Weighted clusters for the spin-1/2 J–Q model on the J₁–J₂ diamond lattice, J = (1, 0.5), Q = 1

Spins 1/2 sit on the infinite J₁–J₂ diamond lattice. Its 3D cell has two sites (A1, A2), and A2(1,0,0) is A2 shifted by (1,0,0) cells. Each cell's 16 bonds form two symmetry classes:
class 1, J₁ = 1: A1–A2, A1–A2(1,0,0), A1–A2(0,1,0), A1–A2(0,0,−1) (first neighbours, making a connected net)
class 2, J₂ = 0.5: A1–A1(1,0,0), A1–A1(0,1,0), A1–A1(0,0,1), A1–A1(1,−1,0), A1–A1(1,0,1), A1–A1(0,1,1), A2–A2(1,0,0), A2–A2(0,1,0), A2–A2(0,0,1), A2–A2(1,−1,0), A2–A2(1,0,1), A2–A2(0,1,1) (second neighbours, making separate nets)
H = Σ J Sᵢ·Sⱼ − Q Σ R counts each bond once, with Q = 1 and ħ = 1. Each cell has a term R on the rings A1–A1(1,−1,0)–A1(1,0,0)–A1(1,0,1), A1–A1(1,−1,0)–A1(1,0,1)–A1(1,0,0), A1–A1(1,0,0)–A1(1,−1,0)–A1(1,0,1), A2–A2(0,0,1)–A2(0,1,1)–A2(1,0,1), A2–A2(0,0,1)–A2(1,0,1)–A2(0,1,1) and A2–A2(0,1,1)–A2(0,0,1)–A2(1,0,1). On a ring 1–2–3–4, R = Π₁₂Π₃₄ + Π₁₄Π₂₃, with the singlet projector Πᵢⱼ = 1/4 − Sᵢ·Sⱼ. Bound the ground-state energy per site, e.

Bounds are rounded outwards (lower ones down, upper ones up), and a tiny safety margin can shift even round values. Unless stated otherwise, gaps and percentages come from the printed numbers.

Let c₁, c₂ be the means of ⟨S·S⟩ over each class and r that of ⟨R⟩ over the rings. Then e = 2c₁ + 3c₂ − 3r. One bond has S·S = −3/4, 1/4 at total spin 0, 1, with levels −0.75, 0.25 in class 1; −0.375, 0.125 in class 2. R lies between 0 and 3/2. Term by term, e ≥ −2 × 0.75 − 6 × 0.375 − 3 × 1.5 = −8.2500.

Any state bounds e from above. These repeat a unit along the given cell vectors, perhaps with commuting or disjoint gates on top, so that interval arithmetic can evaluate them on the infinite lattice.
optimized unit | repeated by | e ≤
four unentangled spins | (1,0,0) (1,−1,1) (0,1,1) | −1.25 + 10⁻⁶
one 16-site cluster | (2,0,0) (1,0,2) (1,−2,0) | −1.3720
one 16-site cluster joined by four 4-site gates | (2,0,0) (1,0,2) (1,−2,0) | −1.4154

For Anderson's cluster bound, spread one cell's total couplings, 4 for c₁, 6 for c₂ and −6 for r, over the matching terms in a cluster, to make an operator W. Averaged over its symmetry copies, ⟨W⟩ = 2e in the ground state, so e ≥ λ/2 for its lowest eigenvalue λ. The weights can be tuned, and other terms added with weights that cancel over equivalent places, since neither changes that average. These are six of 49 clusters tried with tuned weights, each the best trade-off of bound and simplicity in its size range, except II, picked as a weaker contrast:
I, a triangle with four of its 30 neighbours: A1, A2, A1(0,0,1), A1(−1,0,0), A1(0,−1,0), A1(1,0,1), A1(0,1,1)
II, a class-1 bond with six of its 24 neighbours: A1, A2, A1(−1,0,0), A1(0,−1,0), A1(0,0,1), A2(1,0,0), A2(0,1,0), A2(0,0,−1)
III, a triangle with six of its 30 neighbours: A1, A2, A1(0,0,1), A2(0,0,1), A2(0,0,−1), A2(1,0,0), A2(0,1,0), A2(1,0,1), A2(0,1,1)
IV, a triangle with eight of its 30 neighbours: A1, A2, A1(0,0,1), A2(0,0,1), A2(0,0,−1), A2(1,0,0), A2(0,1,0), A2(1,0,1), A2(0,1,1), A2(1,−1,0), A2(−1,1,0)
V, A1 with twelve of its 16 neighbours: A1, A2(1,0,0), A2(0,1,0), A2(0,0,−1), A1(1,0,0), A1(0,1,0), A1(0,0,−1), A1(1,−1,0), A1(−1,1,0), A1(1,0,1), A1(−1,0,−1), A1(0,1,1), A1(0,−1,−1)
VI, A1 with 13 of its 16 neighbours: A1, A2, A2(1,0,0), A2(0,1,0), A2(0,0,−1), A1(1,0,0), A1(0,1,0), A1(0,0,−1), A1(1,−1,0), A1(−1,1,0), A1(1,0,1), A1(−1,0,−1), A1(0,1,1), A1(0,−1,−1)

The table has certified lower bounds on e, with the number of free weights in brackets. The gap is from a row's best bound to the best trial state's energy, relative to 1.0404, that state's depth below the infinite-temperature energy −0.375.
cluster | sites | bonds by class | equal weights | tuned weights | added pair terms | added four-site terms | gap | seconds
I | 7 | 4+11 | −3.6137 | −3.0403 (5) | none free | −2.8183 (10) | 135% | <0.1
II | 8 | 7+12 | −3.7550 | −3.7501 (2) | none free | −3.7501 (4) | 224% | 0.2
III | 9 | 8+15 | −2.9455 | −2.5345 (7) | none free | −2.4454 (27) | 99% | 0.3
IV | 11 | 8+21 | −2.8260 | −2.4068 (9) | −2.4012 (13) | −2.2578 (84) | 81% | 3
V | 13 | 12+27 | −2.5481 | −2.1636 (8) | −2.1612 (10) | −2.0972 (125) | 66% | 45
VI | 14 | 13+30 | −2.7863 | −2.1559 (11) | −2.1545 (15) | not run | 71% | 4
On V, tuned weights close 34% of the gap from −2.5481, added pair terms 0.21% and added four-site terms 5.7%. The 7 sites of I beat the 8 of II by 0.9318.

Number the sites of VI from 1 to 14. Each row's terms share its weight evenly.
for | terms | equal weight | mean in a ground state of that W | tuned weight
c₁ | 1–2 | 4/13 | −0.028 | 0.291
c₁ | 1–3, 1–4, 1–5 | 12/13 | 0.009 | 1.985
c₁ | 3–6, 4–7, 5–8 | 12/13 | −0.004 | 0.619
c₁ | 3–9, 3–11, 4–10, 4–13, 5–12, 5–14 | 24/13 | −0.017 | 1.105
c₂ | 1–6, 1–7, 1–8 | 0.6 | −0.060 | 2.82
c₂ | 1–9, 1–10, 1–11, 1–12, 1–13, 1–14 | 1.2 | −0.177 | 5.114
c₂ | 2–3, 2–4, 2–5 | 0.6 | −0.248 | 0.135
c₂ | 3–4, 3–5, 4–5 | 0.6 | −0.249 | 0.189
c₂ | 6–7, 6–8, 7–8 | 0.6 | −0.057 | 1.075
c₂ | 6–9, 6–11, 7–10, 7–13, 8–12, 8–14 | 1.2 | −0.324 | −2.822
c₂ | 9–11, 10–13, 12–14 | 0.6 | −0.098 | −1.615
c₂ | 9–14, 10–12, 11–13 | 0.6 | −0.058 | 1.104
r | 1–6–9–11, 1–9–6–11, 1–9–11–6, 10–1–7–13, 10–1–13–7, 10–7–1–13, 12–8–14–1, 12–14–1–8, 12–14–8–1 | −4.5 | 0.663 | −5.951
r | 5–2–3–4, 5–2–4–3, 5–4–2–3 | −1.5 | 0.993 | −0.049
Equal weights let r be 0.663 on 1–6–9–11 but 0.993 on the equivalent 5–2–3–4. Tuning gives these two terms the weights −0.66 and −0.016, and both means become 0.543 in a mixture of the tuned W's lowest states. For total Sᶻ = 1, 2, 3, 4, 5, W's lowest levels are −4.3119, −4.3119, −4.3119, −4.1960, −3.7357, and no other sector goes below the least of them. With these rounded weights, interval Cholesky factorization proves W ≥ −4.3119, so e ≥ −2.1560. The table's −2.1559 comes from a separate certificate, with the weights tuned to seven decimals.

That optimum still tells apart operators that the lattice makes equivalent. Added terms equalize the sets (a) and (b) in turn, each the best of up to four tried, using three of the four further free weights.
set | added terms | mean just before its turn | weight
(a) | S·S on 2–9, 2–10, 2–11, 2–12, 2–13, 2–14 | 0.036 | −0.0415
(a) | S·S on 3–7, 3–8, 4–6, 4–8, 5–6, 5–7 | 0.037 | −0.0828
(a) | S·S on 3–13, 3–14, 4–11, 4–12, 5–9, 5–10 | 0.057 | 0.1243
(b) | S·S on 6–10, 6–12, 7–9, 7–14, 8–11, 8–13 | 0.039 | −0.2195
(b) | S·S on 9–12, 9–13, 10–11, 10–14, 11–14, 12–13 | 0.053 | 0.2195
The 14 earlier weights are now 0.23, 2.0039, 0.5926, 1.1735, 2.7599, 5.1587, 0.1094, 0.1903, 1.0949, −2.8384, −1.5784, 1.1036, −5.9527, −0.0473. With this rounding, W ≥ −4.3092, so e ≥ −2.1546, a gain of 0.0014. With unrounded weights, the two steps bring 43% and 57% of the gain. The table's −2.1545 comes from a separate certificate, with all 15 free weights tuned to seven decimals.

The best lower bound is the table's entry for V with added four-site terms, whose certificate isn't printed. So −2.0972 ≤ e ≤ −1.4154, which is 0.1654 to 0.8472 below the unentangled state's −1.25.
uncertified mean | optimum of cluster V | best trial state | difference × coefficient in e
c₁ | −0.0428 | −0.0183 | 0.0490
c₂ | −0.1380 | −0.0993 | 0.1161
r | 0.5326 | 0.3603 | 0.5169
The last column adds up to 0.6820, which differs from cluster V's gap of 0.6818 owing to rounding.

Retuning cluster V, without added terms, at other values of Q gives these bounds, beside its uncertified means:
Q | e ≥ | c₁ | c₂ | r
0.25 | −0.9708 | −0.09 | −0.14 | 0.50
0.5 | −1.3584 | −0.07 | −0.14 | 0.53
0.75 | −1.7588 | −0.06 | −0.14 | 0.54
1.25 | −2.5708 | −0.05 | −0.14 | 0.54
1.5 | −2.9795 | −0.05 | −0.14 | 0.55
2 | −3.8000 | −0.04 | −0.14 | 0.55
Used as a trial state at another Q, the original ground state has energy e + (−3r)(Q − 1), which can't be below that row's bound. Since e ≤ −1.4154, Q = 2 gives r ≤ (−3.8000 + 1.4154)/(−3) ≤ 0.795 and Q = 0.25 gives r ≥ (−0.9708 + 1.4154)/2.25 ≥ 0.197.